Extinction rate of a population with double branching, pair reproduction and death by isolation

Each site of an infinite chain is empty (0) or holds a particle (1). Strings of adjacent sites change as follows:
1 → 0 at rate 1
010 → 111 at rate 0.5
110 → 111 and 011 → 111 at rate 0.25 each
010 → 000 at rate 1
Bound the gap α above the empty state: the supremum of the rates at which the mean particle number decays exponentially from every finite start.

Bounds are rounded outwards (lower ones down, upper ones up). Percentages come from the printed bounds.

Let [w] count the occurrences of a pattern w, with * for any site, and let a prime denote the expected rate of change. Empty sites can be eliminated, as in [10] = [1] − [11]. Then
[1]′ = −[1] + 0.5[11] − 0.5[111]
[11]′ = [1] − 3.5[11] + [1*1] − 0.5[111] − 0.25[1*11] − 0.25[11*1] + 0.5[1111]
[111]′ = 0.5[1] − 0.5[11] + [1*1] − 4[111] + 0.25[1*11] + 0.25[11*1] − 0.5[1111] − 0.5[11*11] + 0.5[11111]

Lower bounds. These equations need not close. It is enough to find a combination F, at least a multiple of the particle number, with F′ ≤ −γF in every finite configuration; then α ≥ γ.
- F = [1] has F′ = −[1] + 0.5[11] − 0.5[111]. On the configurations 1, 11, 101, 111, 1001, 1011, 1101, 1111, −F′/F is 1.00, 0.75, 1.00, 0.83, 1.00, 0.83, 0.83, 0.88. In general −F′ − 0.75F = 0.25[010] + 0.25[111] ≥ 0, so α ≥ 0.75.
- F = 10[1] + [11] has F′ = −9[1] + 1.5[11] + [1*1] − 5.5[111] − 0.25[1*11] − 0.25[11*1] + 0.5[1111]. On the configurations 1, 11, 101, 111, 1001, 1011, 1101, 1111, −F′/F is 0.90, 0.79, 0.85, 0.89, 0.90, 0.80, 0.80, 0.94. In general −F′ − 0.76F = 0.02[1] + 0.5[001] + 0.38[010] + 3.62[111] + 0.25[0010] + 0.25[0100] ≥ 0, so α ≥ 0.76.
- F = 6[1] + [11] − [111] = 6[1] + [011] has F′ = −5.5[1] + 0.5[111] − 0.5[1*11] − 0.5[11*1] + [1111] + 0.5[11*11] − 0.5[11111]. On the configurations 1, 11, 101, 111, 1001, 1011, 1101, 1111, −F′/F is 0.92, 0.85, 0.92, 0.84, 0.92, 0.89, 0.89, 0.84. In general −F′ − 0.83F = 0.02[1] + 0.17[01] + 0.33[101] + 0.33[0100] + 0.17[1101] + 0.5[01011] ≥ 0, so α ≥ 0.83.

Upper bounds. Ending the process once its particles span more than 3 sites only speeds the decay. The shapes 1, 11, 101, 111 then have the generator G = [[−2.5,0,0,0.5], [2,−2.5,0,0.5], [4,0,−5,0], [0,2,1,−3.5]]. The vector f = (10, 25, 10, 26) has −Gf = (12, 29.5, 10, 31) ≤ 1.20f, so α ≤ 1.20. Widths 2, 4, 6, 9, 12 with f optimized give 2.50, 0.970, 0.880, 0.86714, 0.866611 (the last in 4 s).

An F with F′ ≥ −γF likewise gives α ≤ γ. Linear programs over the patterns up to each length, verified in integers, give:
length | α ≥ | α ≤ | seconds
1 | 0.750 | 1.00 | 0.2
2 | 0.763 | 1.00 | 0.2
3 | 0.8619 | 0.884 | 0.2
4 | 0.86610 | 0.8720 | 0.3
5 | 0.866560 | 0.8678 | 0.3
6 | 0.866580 | 0.86696 | 0.6
8 | 0.866580 | 0.866640 | 13

So 0.866580 ≤ α ≤ 0.866611, a width of 0.0036% of the upper bound. Counts of single sites reach 87% of the upper bound.